Counting pairs by their shells: a lower bound on the ground-state energy of Cs³⁴⁺

In Cs³⁴⁺, 21 electrons move around a fixed nucleus of charge Z = 55. In atomic units their nonrelativistic Hamiltonian is H = Σ h_i + Σ 1/r_ij, with h = −½∇² − Z/r and the second sum over the 210 pairs. We bound the ground-state energy E in the continuum, by reducing H to a function of how many electrons are in each hydrogenic shell. Working is shown rounded, but the final bounds have been verified in exact and interval arithmetic. Bounds on E are rounded outwards, and the windows between them come from the printed numbers. Some other working uses unrounded values, so its last digits may not match, and a number printed as zero may only be small.

The shells K, L, M, N, O, … of h have n = 1, 2, 3, 4, 5, …, levels −1512.5/n², and room for 2n² electrons. An electron in the continuum has h ≥ 0, so it does no better than one in a high shell. Without any repulsion the lowest occupation is K²L⁸M¹¹, with the energy −1512.5(2 + 8/4 + 11/9) = −7899. From above, the hydrogenic state 1s² 2s² 2p⁶ 3s² 3p⁶ 3d³ ⁴F adds a repulsion of 1270. Its orbitals do better with the separate charges 54.6 for 1s, 52.8 for 2s, 51.1 for 2p, 49.2 for 3s, 46.8 for 3p and 43.4 for 3d, made orthogonal in order of n, and give E ≤ −6710.

A constant repulsion for each type of pair
Name a pair's type A by its two shells, and let Π_A project on the antisymmetric pair states of that type. Let r_A be the largest eigenvalue of r₁₂ within A, and c_AB the norm of its block between A and B. If a state has parts a and b of those types, then with any positive weights y, 2|a||b| ≤ (y_B/y_A)|a|² + (y_A/y_B)|b|². So on any chosen set of types, the matrix of r₁₂ is at most Σ d_A Π_A, with d_A = r_A + Σ c_AB y_B/y_A summed over the other chosen types. Bazley's inequality says that 1/r₁₂ is at least the inverse of that matrix. So 1/r₁₂ ≥ Σ Π_A/d_A, and pairs of the other types keep no repulsion. Then E is at least the lowest energy of any occupation of the shells. Electrons beyond the shells of those types do best to fill the next shells in order, so we consider only occupations in which they do. Each type that we add raises the d of the others.

We quote r and c for Z = 1, rounded up, so that a pair's repulsion is Z/d. Roughly, r² is the sum of the two shells' mean square radii, and the root mean square radius of an s orbital is n√((5n² + 1)/2), or 1.73 for K, 6.48 for L, 14.4 for M and 25.5 for N. If only one occupation mattered, with p_A pairs of type A, the best y_A would be proportional to √p_A/d_A. For each try we optimize the weights against all occupations, to two digits and between 0.000001 and 1.

To choose which types to try at each step, we take the four lowest occupations, less any that lie above the lowest by more than 3% of the window between our two bounds. We rank the types that keep no repulsion in them by their total number of pairs divided by √(n⁴ + n′⁴), a rough measure of r for the shells n and n′. We try adding each of the top three, and the top two together, as far as there are that many. We stop when nothing is left to try, or when every try gains under 0.6% of the window (1.2% if it adds two types).

Start
Take the types within the shells up to L.
type | r | c to the types above | y
KK | 2.19 | – | 0.44
KL | 6.27 | 0.64 | 1
LL | 9.71 | 0.25, 0.88 | 0.9
The lowest occupation is K²L⁸M¹¹, at −7899 + 55(1/4.16 + 16/7.34 + 28/10.81) = −7623. Next come K²L⁷M¹² at −7464 and K²L⁶M¹³ at −7299. In K²L⁸M¹¹ the couplings cost most for KL, whose d is 6.27 + (0.64·0.44 + 0.88·0.9)/1 = 7.34.

Step 1
In K²L⁸M¹¹, the pairs that keep no repulsion are 22 KM, 88 LM and 55 MM.

When both of a type's shells are full, each of its pair states is occupied exactly once, so the mean eigenvalue of r₁₂ can replace the largest. That follows from keeping the block of r₁₂ as a matrix and using the convexity of 1/x. The means are 5.55 for KL and 7.72 for LL.

Some couplings are forbidden by the Pauli principle. In K²L⁸M¹¹, a pair of type KL can't become LL. A pair's set of types may depend on the other electrons' shells, since those commute with everything that acts on the pair. So we can leave out any type for which they leave no room, and its coupling with it. An outer type then pays nothing for its coupling to a full inner shell, so the weights should fall steeply outwards, until an occupation with an inner hole comes down level with the lowest.
try | r | lowest occupations, within 1 | gain
add KM | 13.62 | K²L⁸M¹¹ | 50
add LM | 16.81 | K²L⁸M¹¹ | 212
add MM | 23.32 | K²L⁸M¹¹ | 107
add LM and MM | 16.81 and 23.32 | K²L⁸M¹¹ | 285
use the means | – | K²L⁸M¹¹ | 46
drop the forbidden couplings | – | K²L⁸M¹¹ | 49
Going by the gain for each type added, we add LM. Of the chosen types, it couples most to LL (c = 2.49) and KL (c = 0.42). The weights become 0.42 for KK, 1 for KL, 0.69 for LL and 0.92 for LM. The lowest occupation is K²L⁸M¹¹, at −7899 + 55(1/4.47 + 16/7.53 + 28/14.46 + 88/19.21) = −7411. Next come K²L⁸M¹⁰N at −7360 and K²L⁸M⁹N² at −7310.

Step 2
In K²L⁸M¹¹, the pairs that keep no repulsion are 22 KM and 55 MM.
try | r | lowest occupations, within 1 | gain
add KM | 13.62 | K²L⁸M¹¹ | 42
add MM | 23.32 | K²L⁸M¹¹ | 73
add KM and MM | 13.62 and 23.32 | K²L⁸M¹¹ | 114
use the means | – | K²L⁸M¹¹ | 31
drop the forbidden couplings | – | K²L⁸M¹¹ and K²L⁷M¹² | 119
So we drop the forbidden couplings. The weights become 1 for KK, 0.039 for KL, 0.0000071 for LL and 0.000001 for LM. The lowest occupation is K²L⁸M¹¹, at −7899 + 55(1/2.19 + 16/6.27 + 28/10.06 + 88/16.81) = −7292. Next come K²L⁷M¹² at −7292 and K²L⁸M¹⁰N at −7245. In K²L⁸M¹¹ the couplings cost most for LL, whose d is 9.71 + (2.49·0.000001)/0.0000071 = 10.06.

Step 3
In K²L⁸M¹¹, the pairs that keep no repulsion are 22 KM and 55 MM.
try | r | lowest occupations, within 1 | gain
add KM | 13.62 | K²L⁸M¹¹ and K²L⁷M¹² | 80
add MM | 23.32 | K²L⁸M¹¹ and K²L⁷M¹² | 118
add KM and MM | 13.62 and 23.32 | K²L⁸M¹¹ and K²L⁷M¹² | 194
use the means | – | K²L⁷M¹² and K²L⁸M¹¹ | 46
Going by the gain for each type added, we add MM. Of the chosen types, it couples most to LM (c = 2.76) and LL (c = 1.26). The weights become 1 for KK, 0.026 for KL, 0.000028 for LL, 0.0000072 for LM and 0.000001 for MM. The lowest occupation is K²L⁸M¹¹, at −7899 + 55(1/2.19 + 16/6.27 + 28/10.40 + 88/17.19 + 55/23.32) = −7174. Next come K²L⁷M¹² at −7174 and K²L⁸M¹⁰N at −7149.

Step 4
In K²L⁸M¹¹, the pairs that keep no repulsion are 22 KM.
try | r | lowest occupations, within 1 | gain
add KM | 13.62 | K²L⁸M¹¹ and K²L⁷M¹² | 76
use the means | – | K²L⁸M¹¹ and K²L⁷M¹² | 40
So we add KM. Of the chosen types, it couples most to KL (c = 1.82) and LM (c = 0.71). The weights become 1 for KK, 0.0077 for KL, 0.000014 for LL, 0.0012 for KM, 0.0000051 for LM and 0.000001 for MM. The lowest occupation is K²L⁸M¹¹, at −7899 + 55(1/2.19 + 16/6.55 + 28/10.71 + 22/13.62 + 88/17.35 + 55/23.32) = −7098. Next come K²L⁷M¹² at −7098 and K²L⁸M¹⁰N at −7081.

Step 5
try | r | lowest occupations, within 1 | gain
use the means | – | K²L⁸M¹¹ and K²L⁷M¹² | 32
So we use the means. The weights become 1 for KK, 0.0048 for KL, 0.0000065 for LL, 0.0012 for KM, 0.0000032 for LM and 0.000001 for MM. The lowest occupation is K²L⁸M¹¹, at −7899 + 55(1/2.19 + 16/6.01 + 28/9.14 + 22/13.62 + 88/17.67 + 55/23.32) = −7066. Next come K²L⁷M¹² at −7066 and K²L⁸M¹⁰N at −7049. In K²L⁸M¹¹ the couplings cost most for LL, whose d is 7.72 + (2.49·0.0000032 + 1.26·0.000001)/0.0000065 = 9.14.

The proof
These are the types that we have chosen.
type | r | c to the types above | y
KK | 2.19 | – | 1
KL | 6.27 | 0.64 | 0.0048
LL | 9.71 | 0.25, 0.88 | 0.0000065
KM | 13.62 | 0.27, 1.82, 0.41 | 0.0012
LM | 16.81 | 0.16, 0.42, 2.49, 0.71 | 0.0000032
MM | 23.32 | 0.05, 0.16, 1.26, 0.40, 2.76 | 0.000001
There are finitely many occupations to compare, and K²L⁸M¹¹ is the lowest of them all. So −7067 ≤ E ≤ −6710, a window of 357.

Where the repulsion went
The hydrogenic state's repulsion is 1270. Replacing ⟨1/r₁₂⟩ by 1/⟨r₁₂⟩ in each of its pair states leaves 1026. Using one distance for each type leaves 890. Paying for the couplings leaves 833.

A second case, with the same method and notation
In Ba³¹⁺, 25 electrons move around a fixed nucleus of charge Z = 56. In atomic units their nonrelativistic Hamiltonian is H = Σ h_i + Σ 1/r_ij, with h = −½∇² − Z/r and the second sum over the 300 pairs. We bound the ground-state energy E in the continuum, by reducing H to a function of how many electrons are in each hydrogenic shell.

The shells K, L, M, N, O, … of h have n = 1, 2, 3, 4, 5, …, levels −1568/n², and room for 2n² electrons. Without any repulsion the lowest occupation is K²L⁸M¹⁵, with the energy −1568(2 + 8/4 + 15/9) = −8885. From above, the hydrogenic state 1s² 2s² 2p⁶ 3s² 3p⁶ 3d⁷ ⁴F adds a repulsion of 1741. Its orbitals do better with the separate charges 55.6 for 1s, 53.7 for 2s, 52 for 2p, 49.6 for 3s, 46.9 for 3p and 42.7 for 3d, made orthogonal in order of n, and give E ≤ −7283.

We quote r and c for Z = 1, rounded up, so that a pair's repulsion is Z/d. Roughly, r² is the sum of the two shells' mean square radii, and the root mean square radius of an s orbital is n√((5n² + 1)/2), or 1.73 for K, 6.48 for L, 14.4 for M and 25.5 for N.

Start
Take the types that occur in K²L⁸M¹⁵.
type | r | c to the types above | y
KK | 2.19 | – | 0.4
KL | 6.27 | 0.64 | 0.85
LL | 9.71 | 0.25, 0.88 | 0.59
KM | 13.62 | 0.27, 1.82, 0.41 | 0.56
LM | 16.81 | 0.16, 0.42, 2.49, 0.71 | 1
MM | 23.32 | 0.05, 0.16, 1.26, 0.40, 2.76 | 0.67
The lowest occupation is K²L⁸M¹⁵, at −8885 + 56(1/4.78 + 16/9.00 + 28/17.19 + 30/18.75 + 120/20.95 + 105/29.12) = −8071. Next come K²L⁸M¹⁴N at −8049 and K²L⁸M¹³N² at −8025. In K²L⁸M¹⁵ the couplings cost most for LM, whose d is 16.81 + (0.16·0.4 + 0.42·0.85 + 2.49·0.59 + 0.71·0.56 + 2.76·0.67)/1 = 20.95.

Step 1
In K²L⁸M¹⁴N, the pairs that keep no repulsion are 2 KN, 8 LN and 14 MN.

When both of a type's shells are full, each of its pair states is occupied exactly once, so the mean eigenvalue of r₁₂ can replace the largest. The means are 5.55 for KL and 7.72 for LL.

Some couplings are forbidden by the Pauli principle. In K²L⁸M¹⁵, a pair of type MM can't become LM.
try | r | lowest occupations, within 2 | gain
add KN | 24.07 | K²L⁸M¹⁵ | 0
add LN | 26.99 | K²L⁸M¹⁵ | 0
add MN | 33.43 | K²L⁸M¹⁵ | 0
add LN and MN | 26.99 and 33.43 | K²L⁸M¹⁵ | 0
use the means | – | K²L⁸M¹⁵ | 22
drop the forbidden couplings | – | K²L⁸M¹⁵ and K²L⁷M¹⁶ | 235
So we drop the forbidden couplings. The weights become 1 for KK, 0.0047 for KL, 0.0000052 for LL, 0.0014 for KM, 0.0000032 for LM and 0.000001 for MM. The lowest occupation is K²L⁸M¹⁵, at −8885 + 56(1/2.19 + 16/6.81 + 28/11.48 + 30/13.62 + 120/17.67 + 105/23.32) = −7836. Next come K²L⁷M¹⁶ at −7836 and K²L⁸M¹⁴N at −7827. In K²L⁸M¹⁵ the couplings cost most for LL, whose d is 9.71 + (2.49·0.0000032 + 1.26·0.000001)/0.0000052 = 11.48.

Step 2
In K²L⁸M¹⁴N, the pairs that keep no repulsion are 2 KN, 8 LN and 14 MN.
try | r | lowest occupations, within 2 | gain
add KN | 24.07 | K²L⁸M¹⁵ and K²L⁷M¹⁶ | 0
add LN | 26.99 | K²L⁸M¹⁵ and K²L⁷M¹⁶ | −1
add MN | 33.43 | K²L⁸M¹⁵ and K²L⁷M¹⁶ | −1
add LN and MN | 26.99 and 33.43 | K²L⁸M¹⁵ and K²L⁷M¹⁶ | −1
use the means | – | K²L⁸M¹⁵ and K²L⁷M¹⁶ | 24
A negative gain comes only from our limits on the weights, since a new type with y → 0 would cost nothing. So we use the means. The weights become 1 for KK, 0.0035 for KL, 0.000003 for LL, 0.0014 for KM, 0.0000022 for LM and 0.000001 for MM. The lowest occupation is K²L⁸M¹⁵, at −8885 + 56(1/2.19 + 16/6.28 + 28/9.97 + 30/13.62 + 120/18.06 + 105/23.32) = −7812. Next come K²L⁷M¹⁶ at −7812 and K²L⁸M¹⁴N at −7803. In K²L⁸M¹⁵ the couplings cost most for LL, whose d is 7.72 + (2.49·0.0000022 + 1.26·0.000001)/0.000003 = 9.97.

Step 3
In K²L⁸M¹⁴N, the pairs that keep no repulsion are 2 KN, 8 LN and 14 MN.
try | r | lowest occupations, within 2 | gain
add KN | 24.07 | K²L⁷M¹⁶ and K²L⁸M¹⁵ | 0
add LN | 26.99 | K²L⁸M¹⁵ and K²L⁷M¹⁶ | −1
add MN | 33.43 | K²L⁷M¹⁶ and K²L⁸M¹⁵ | −1
add LN and MN | 26.99 and 33.43 | K²L⁸M¹⁵ and K²L⁷M¹⁶ | −1
Nothing here helps, so we stop.

The proof
These are the types that we have chosen.
type | r | c to the types above | y
KK | 2.19 | – | 1
KL | 6.27 | 0.64 | 0.0035
LL | 9.71 | 0.25, 0.88 | 0.000003
KM | 13.62 | 0.27, 1.82, 0.41 | 0.0014
LM | 16.81 | 0.16, 0.42, 2.49, 0.71 | 0.0000022
MM | 23.32 | 0.05, 0.16, 1.26, 0.40, 2.76 | 0.000001
There are finitely many occupations to compare, and K²L⁸M¹⁵ is the lowest of them all. So −7813 ≤ E ≤ −7283, a window of 530.

Where the repulsion went
The hydrogenic state's repulsion is 1741. Replacing ⟨1/r₁₂⟩ by 1/⟨r₁₂⟩ in each of its pair states leaves 1415. Using one distance for each type leaves 1165. Paying for the couplings leaves 1073.

A third case, with the same method and notation
In Ba²⁴⁺, 32 electrons move around a fixed nucleus of charge Z = 56. In atomic units their nonrelativistic Hamiltonian is H = Σ h_i + Σ 1/r_ij, with h = −½∇² − Z/r and the second sum over the 496 pairs. We bound the ground-state energy E in the continuum, by reducing H to a function of how many electrons are in each hydrogenic shell.

The shells K, L, M, N, O, … of h have n = 1, 2, 3, 4, 5, …, levels −1568/n², and room for 2n² electrons. Without any repulsion the lowest occupation is K²L⁸M¹⁸N⁴, with the energy −1568(2 + 8/4 + 18/9 + 4/16) = −9800. From above, the hydrogenic state 1s² 2s² 2p⁶ 3s² 3p⁶ 3d¹⁰ 4s² 4p² ³P adds a repulsion of 2447. Its orbitals do better with the separate charges 55.5 for 1s, 53.6 for 2s, 51.8 for 2p, 49.9 for 3s, 46.4 for 3p, 41.2 for 3d, 44.4 for 4s and 40.8 for 4p, made orthogonal in order of n, and give E ≤ −7596.

We quote r and c for Z = 1, rounded up, so that a pair's repulsion is Z/d. Roughly, r² is the sum of the two shells' mean square radii, and the root mean square radius of an s orbital is n√((5n² + 1)/2), or 1.73 for K, 6.48 for L, 14.4 for M, 25.5 for N and 39.7 for O.

Start
Take the types that occur in K²L⁸M¹⁸N⁴.
type | r | c to the types above | y
KK | 2.19 | – | 0.37
KL | 6.27 | 0.64 | 0.78
LL | 9.71 | 0.25, 0.88 | 0.5
KM | 13.62 | 0.27, 1.82, 0.41 | 0.57
LM | 16.81 | 0.16, 0.42, 2.49, 0.71 | 1
MM | 23.32 | 0.05, 0.16, 1.26, 0.40, 2.76 | 0.73
KN | 24.07 | 0.17, 0.77, 0.20, 3.78, 0.36, 0.16 | 0.065
LN | 26.99 | 0.10, 0.24, 1.05, 0.44, 3.80, 1.84, 0.73 | 0.13
MN | 33.43 | 0.05, 0.12, 0.78, 0.21, 1.65, 5.37, 0.30, 2.25 | 0.27
NN | 42.95 | 0.02, 0.05, 0.26, 0.11, 0.64, 3.13, 0.25, 1.17, 5.63 | 0.000001
The lowest occupation is K²L⁸M¹⁸N⁴, at −9800 + 56(1/4.93 + 16/9.30 + 28/19.28 + 36/19.03 + 144/21.82 + 153/30.80 + 8/79.01 + 32/79.28 + 72/57.52 + 6/4852492.95) = −8759. Next come K²L⁸M¹⁸N³O at −8748 and K²L⁸M¹⁸N²O² at −8738. In K²L⁸M¹⁸N⁴ the couplings cost most for LM, whose d is 16.81 + (0.16·0.37 + 0.42·0.78 + 2.49·0.5 + 0.71·0.57 + 2.76·0.73 + 0.36·0.065 + 3.80·0.13 + 1.65·0.27 + 0.64·0.000001)/1 = 21.82.

Step 1
In K²L⁸M¹⁸N³O, the pairs that keep no repulsion are 2 KO, 8 LO, 18 MO and 3 NO.

When both of a type's shells are full, each of its pair states is occupied exactly once, so the mean eigenvalue of r₁₂ can replace the largest. The means are 5.55 for KL, 7.72 for LL, 11.62 for KM, 12.74 for LM and 16.51 for MM.

Some couplings are forbidden by the Pauli principle. In K²L⁸M¹⁸N⁴, a pair of type NN can't become MN.
try | r | lowest occupations, within 2 | gain
add KO | 37.54 | K²L⁸M¹⁸N⁴ | 0
add LO | 40.34 | K²L⁸M¹⁸N⁴ | 0
add MO | 46.49 | K²L⁸M¹⁸N⁴ | 0
add LO and MO | 40.34 and 46.49 | K²L⁸M¹⁸N⁴ | 0
use the means | – | K²L⁸M¹⁷N⁵ | 60
drop the forbidden couplings | – | K²L⁸M¹⁷N⁵, K²L⁷M¹⁷N⁶, K²L⁸M¹⁷N⁴O and 1 more | 330
So we drop the forbidden couplings. The weights become 1 for KK, 0.019 for KL, 0.000079 for LL, 0.0055 for KM, 0.000048 for LM, 0.000017 for MM, 0.001 for KN, 0.00001 for LN, 0.0000075 for MN and 0.000001 for NN. The lowest occupation is K²L⁸M¹⁷N⁵, at −9724 + 56(1/2.19 + 16/6.84 + 28/11.43 + 34/14.31 + 136/18.85 + 136/25.87 + 10/44.86 + 40/47.03 + 85/46.35 + 10/85.17) = −8429. Next come K²L⁷M¹⁷N⁶ at −8429 and K²L⁸M¹⁷N⁴O at −8429. In K²L⁸M¹⁷N⁵ the couplings cost most for LM, whose d is 16.81 + (2.76·0.000017 + 3.80·0.00001 + 1.65·0.0000075 + 0.64·0.000001)/0.000048 = 18.85.

Step 2
In K²L⁸M¹⁷N⁴O, the pairs that keep no repulsion are 2 KO, 8 LO, 17 MO and 4 NO.
try | r | lowest occupations, within 2 | gain
add LO | 40.34 | K²L⁷M¹⁷N⁶, K²L⁸M¹⁷N⁵, K²L⁸M¹⁷N⁴O and 1 more | 0
add MO | 46.49 | K²L⁷M¹⁷N⁶, K²L⁸M¹⁷N⁵, K²L⁸M¹⁷N⁴O and 1 more | −1
add NO | 56.08 | K²L⁸M¹⁷N⁵, K²L⁷M¹⁷N⁶, K²L⁸M¹⁷N⁴O and 1 more | −1
add LO and MO | 40.34 and 46.49 | K²L⁸M¹⁷N⁵, K²L⁷M¹⁷N⁶ and K²L⁸M¹⁷N⁴O | −1
use the means | – | K²L⁸M¹⁷N⁵, K²L⁷M¹⁷N⁶, K²L⁸M¹⁷N⁴O and 1 more | 26
A negative gain comes only from our limits on the weights, since a new type with y → 0 would cost nothing. So we use the means. The weights become 1 for KK, 0.015 for KL, 0.000047 for LL, 0.0052 for KM, 0.000033 for LM, 0.000016 for MM, 0.00098 for KN, 0.0000069 for LN, 0.0000071 for MN and 0.0000011 for NN. The lowest occupation is K²L⁸M¹⁷N⁵, at −9724 + 56(1/2.19 + 16/6.23 + 28/9.75 + 34/14.33 + 136/19.32 + 136/25.92 + 10/44.13 + 40/47.67 + 85/46.40 + 10/79.29) = −8403. Next come K²L⁷M¹⁷N⁶ at −8403 and K²L⁸M¹⁷N⁴O at −8403. In K²L⁸M¹⁷N⁵ the couplings cost most for LM, whose d is 16.81 + (2.76·0.000016 + 3.80·0.0000069 + 1.65·0.0000071 + 0.64·0.0000011)/0.000033 = 19.32.

Step 3
In K²L⁸M¹⁷N⁴O, the pairs that keep no repulsion are 2 KO, 8 LO, 17 MO and 4 NO.
try | r | lowest occupations, within 2 | gain
add LO | 40.34 | K²L⁸M¹⁷N⁵, K²L⁷M¹⁷N⁶, K²L⁸M¹⁷N⁴O and 1 more | 0
add MO | 46.49 | K²L⁷M¹⁷N⁶, K²L⁸M¹⁷N⁵ and K²L⁸M¹⁷N⁴O | −1
add NO | 56.08 | K²L⁷M¹⁷N⁶, K²L⁸M¹⁷N⁵, K²L⁸M¹⁷N⁴O and 1 more | −1
add LO and MO | 40.34 and 46.49 | K²L⁷M¹⁷N⁶, K²L⁸M¹⁷N⁵, K²L⁸M¹⁷N⁴O and 1 more | −1
Nothing here helps, so we stop.

The proof
These are the types that we have chosen.
type | r | c to the types above | y
KK | 2.19 | – | 1
KL | 6.27 | 0.64 | 0.015
LL | 9.71 | 0.25, 0.88 | 0.000047
KM | 13.62 | 0.27, 1.82, 0.41 | 0.0052
LM | 16.81 | 0.16, 0.42, 2.49, 0.71 | 0.000033
MM | 23.32 | 0.05, 0.16, 1.26, 0.40, 2.76 | 0.000016
KN | 24.07 | 0.17, 0.77, 0.20, 3.78, 0.36, 0.16 | 0.00098
LN | 26.99 | 0.10, 0.24, 1.05, 0.44, 3.80, 1.84, 0.73 | 0.0000069
MN | 33.43 | 0.05, 0.12, 0.78, 0.21, 1.65, 5.37, 0.30, 2.25 | 0.0000071
NN | 42.95 | 0.02, 0.05, 0.26, 0.11, 0.64, 3.13, 0.25, 1.17, 5.63 | 0.0000011
There are finitely many occupations to compare, and K²L⁸M¹⁷N⁵ is the lowest of them all. So −8404 ≤ E ≤ −7596, a window of 808.

Where the repulsion went
The hydrogenic state's repulsion is 2447. Replacing ⟨1/r₁₂⟩ by 1/⟨r₁₂⟩ in each of its pair states leaves 1990. Using one distance for each type leaves 1929. Paying for the couplings leaves 1786. The occupation K²L⁸M¹⁷N⁵ then lies another 389 below K²L⁸M¹⁸N⁴.

A fourth case, with the same method and notation
In Ba²²⁺, 34 electrons move around a fixed nucleus of charge Z = 56. In atomic units their nonrelativistic Hamiltonian is H = Σ h_i + Σ 1/r_ij, with h = −½∇² − Z/r and the second sum over the 561 pairs. We bound the ground-state energy E in the continuum, by reducing H to a function of how many electrons are in each hydrogenic shell.

The shells K, L, M, N, O, … of h have n = 1, 2, 3, 4, 5, …, levels −1568/n², and room for 2n² electrons. Without any repulsion the lowest occupation is K²L⁸M¹⁸N⁶, with the energy −1568(2 + 8/4 + 18/9 + 6/16) = −9996. From above, the hydrogenic state 1s² 2s² 2p⁶ 3s² 3p⁶ 3d¹⁰ 4s² 4p⁴ ³P adds a repulsion of 2623. Its orbitals do better with the separate charges 55.5 for 1s, 53.6 for 2s, 51.8 for 2p, 49.8 for 3s, 46.7 for 3p, 41.1 for 3d, 44.1 for 4s and 40.6 for 4p, made orthogonal in order of n, and give E ≤ −7647.

Start
Take the types that occur in K²L⁸M¹⁸N⁶.
type | r | c to the types above | y
KK | 2.19 | – | 0.37
KL | 6.27 | 0.64 | 0.79
LL | 9.71 | 0.25, 0.88 | 0.5
KM | 13.62 | 0.27, 1.82, 0.41 | 0.57
LM | 16.81 | 0.16, 0.42, 2.49, 0.71 | 0.99
MM | 23.32 | 0.05, 0.16, 1.26, 0.40, 2.76 | 0.71
KN | 24.07 | 0.17, 0.77, 0.20, 3.78, 0.36, 0.16 | 0.11
LN | 26.99 | 0.10, 0.24, 1.05, 0.44, 3.80, 1.84, 0.73 | 0.21
MN | 33.43 | 0.05, 0.12, 0.78, 0.21, 1.65, 5.37, 0.30, 2.25 | 0.37
NN | 42.95 | 0.02, 0.05, 0.26, 0.11, 0.64, 3.13, 0.25, 1.17, 5.63 | 0.039
The lowest occupation is K²L⁸M¹⁸N⁶, at −9996 + 56(1/4.99 + 16/9.34 + 28/19.55 + 36/19.44 + 144/22.34 + 153/32.12 + 12/57.43 + 48/60.46 + 108/51.79 + 15/182.74) = −8900. Next come K²L⁸M¹⁸N⁵O at −8895 and K²L⁸M¹⁸N⁴O² at −8890. In K²L⁸M¹⁸N⁶ the couplings cost most for LM, whose d is 16.81 + (0.16·0.37 + 0.42·0.79 + 2.49·0.5 + 0.71·0.57 + 2.76·0.71 + 0.36·0.11 + 3.80·0.21 + 1.65·0.37 + 0.64·0.039)/0.99 = 22.34.

Step 1
In K²L⁸M¹⁸N⁵O, the pairs that keep no repulsion are 2 KO, 8 LO, 18 MO and 5 NO.

When both of a type's shells are full, each of its pair states is occupied exactly once, so the mean eigenvalue of r₁₂ can replace the largest. The means are 5.55 for KL, 7.72 for LL, 11.62 for KM, 12.74 for LM and 16.51 for MM.

Some couplings are forbidden by the Pauli principle. In K²L⁸M¹⁸N⁶, a pair of type NN can't become MN.
try | r | lowest occupations, within 3 | gain
add LO | 40.34 | K²L⁸M¹⁸N⁶ | 0
add MO | 46.49 | K²L⁸M¹⁸N⁶ | 0
add NO | 56.08 | K²L⁸M¹⁸N⁶ | 0
add LO and MO | 40.34 and 46.49 | K²L⁸M¹⁸N⁶ | 0
use the means | – | K²L⁸M¹⁷N⁷ | 65
drop the forbidden couplings | – | K²L⁸M¹⁷N⁵O², K²L⁸M¹⁷N⁴O³, K²L⁷M¹⁷N⁸ and 4 more | 340
So we drop the forbidden couplings. The weights become 1 for KK, 0.017 for KL, 0.000059 for LL, 0.0049 for KM, 0.000037 for LM, 0.000015 for MM, 0.00088 for KN, 0.0000079 for LN, 0.0000065 for MN and 0.000001 for NN. The lowest occupation is K²L⁸M¹⁷N⁵O², at −9849 + 56(1/2.19 + 16/6.84 + 28/11.50 + 34/14.30 + 136/19.05 + 136/25.86 + 10/45.12 + 40/46.79 + 85/46.69 + 10/79.55) = −8559. Next come K²L⁸M¹⁷N⁴O³ at −8559 and K²L⁷M¹⁷N⁸ at −8559. In K²L⁸M¹⁷N⁵O² the couplings cost most for LM, whose d is 16.81 + (2.76·0.000015 + 3.80·0.0000079 + 1.65·0.0000065 + 0.64·0.000001)/0.000037 = 19.05.

Step 2
In K²L⁸M¹⁷N⁵O², the pairs that keep no repulsion are 4 KO, 16 LO, 34 MO, 10 NO and 1 OO.
try | r | lowest occupations, within 3 | gain
add LO | 40.34 | K²L⁷M¹⁷N⁸, K²L⁸M¹⁷N⁶O, K²L⁸M¹⁷N⁵O² and 3 more | 2
add MO | 46.49 | K²L⁸M¹⁷N⁶O, K²L⁷M¹⁷N⁸, K²L⁸M¹⁷N⁷ and 2 more | 2
add NO | 56.08 | K²L⁸M¹⁷O⁷, K²L⁷M¹⁷N⁸, K²L⁸M¹⁷NO⁶ and 6 more | 1
add LO and MO | 40.34 and 46.49 | K²L⁸M¹⁷N⁶O, K²L⁷M¹⁷N⁸, K²L⁸M¹⁷N⁷ and 2 more | 2
use the means | – | K²L⁸M¹⁷N⁴O³, K²L⁷M¹⁷N⁸, K²L⁸M¹⁷N³O⁴ and 4 more | 25
So we use the means. The weights become 1 for KK, 0.012 for KL, 0.000033 for LL, 0.0044 for KM, 0.000024 for LM, 0.000012 for MM, 0.00091 for KN, 0.0000052 for LN, 0.0000056 for MN and 0.000001 for NN. The lowest occupation is K²L⁸M¹⁷N⁴O³, at −9814 + 56(1/2.19 + 16/6.28 + 28/9.84 + 34/14.40 + 136/19.43 + 136/26.09 + 8/42.35 + 32/47.18 + 68/45.94 + 6/74.48) = −8534. Next come K²L⁷M¹⁷N⁸ at −8534 and K²L⁸M¹⁷N³O⁴ at −8534. In K²L⁸M¹⁷N⁴O³ the couplings cost most for LM, whose d is 16.81 + (2.76·0.000012 + 3.80·0.0000052 + 1.65·0.0000056 + 0.64·0.000001)/0.000024 = 19.43.

Step 3
In K²L⁸M¹⁷N⁴O³, the pairs that keep no repulsion are 6 KO, 24 LO, 51 MO, 12 NO and 3 OO.
try | r | lowest occupations, within 3 | gain
add LO | 40.34 | K²L⁸M¹⁷N⁵O², K²L⁷M¹⁷N⁸, K²L⁸M¹⁷N⁶O and 3 more | 1
add MO | 46.49 | K²L⁷M¹⁷N⁸, K²L⁸M¹⁷N⁵O², K²L⁸M¹⁷N⁶O and 3 more | 2
add NO | 56.08 | K²L⁸M¹⁷O⁷, K²L⁷M¹⁷N⁸, K²L⁸M¹⁷NO⁶ and 6 more | 1
add LO and MO | 40.34 and 46.49 | K²L⁸M¹⁷N⁶O, K²L⁷M¹⁷N⁸, K²L⁸M¹⁷N⁵O² and 3 more | 2
The gain is small, so we stop.

The proof
These are the types that we have chosen.
type | r | c to the types above | y
KK | 2.19 | – | 1
KL | 6.27 | 0.64 | 0.012
LL | 9.71 | 0.25, 0.88 | 0.000033
KM | 13.62 | 0.27, 1.82, 0.41 | 0.0044
LM | 16.81 | 0.16, 0.42, 2.49, 0.71 | 0.000024
MM | 23.32 | 0.05, 0.16, 1.26, 0.40, 2.76 | 0.000012
KN | 24.07 | 0.17, 0.77, 0.20, 3.78, 0.36, 0.16 | 0.00091
LN | 26.99 | 0.10, 0.24, 1.05, 0.44, 3.80, 1.84, 0.73 | 0.0000052
MN | 33.43 | 0.05, 0.12, 0.78, 0.21, 1.65, 5.37, 0.30, 2.25 | 0.0000056
NN | 42.95 | 0.02, 0.05, 0.26, 0.11, 0.64, 3.13, 0.25, 1.17, 5.63 | 0.000001
There are finitely many occupations to compare, and K²L⁸M¹⁷N⁴O³ is the lowest of them all. So −8535 ≤ E ≤ −7647, a window of 888.

Where the repulsion went
The hydrogenic state's repulsion is 2623. Replacing ⟨1/r₁₂⟩ by 1/⟨r₁₂⟩ in each of its pair states leaves 2131. Using one distance for each type leaves 2044. Paying for the couplings leaves 1890. The occupation K²L⁸M¹⁷N⁴O³ then lies another 428 below K²L⁸M¹⁸N⁶.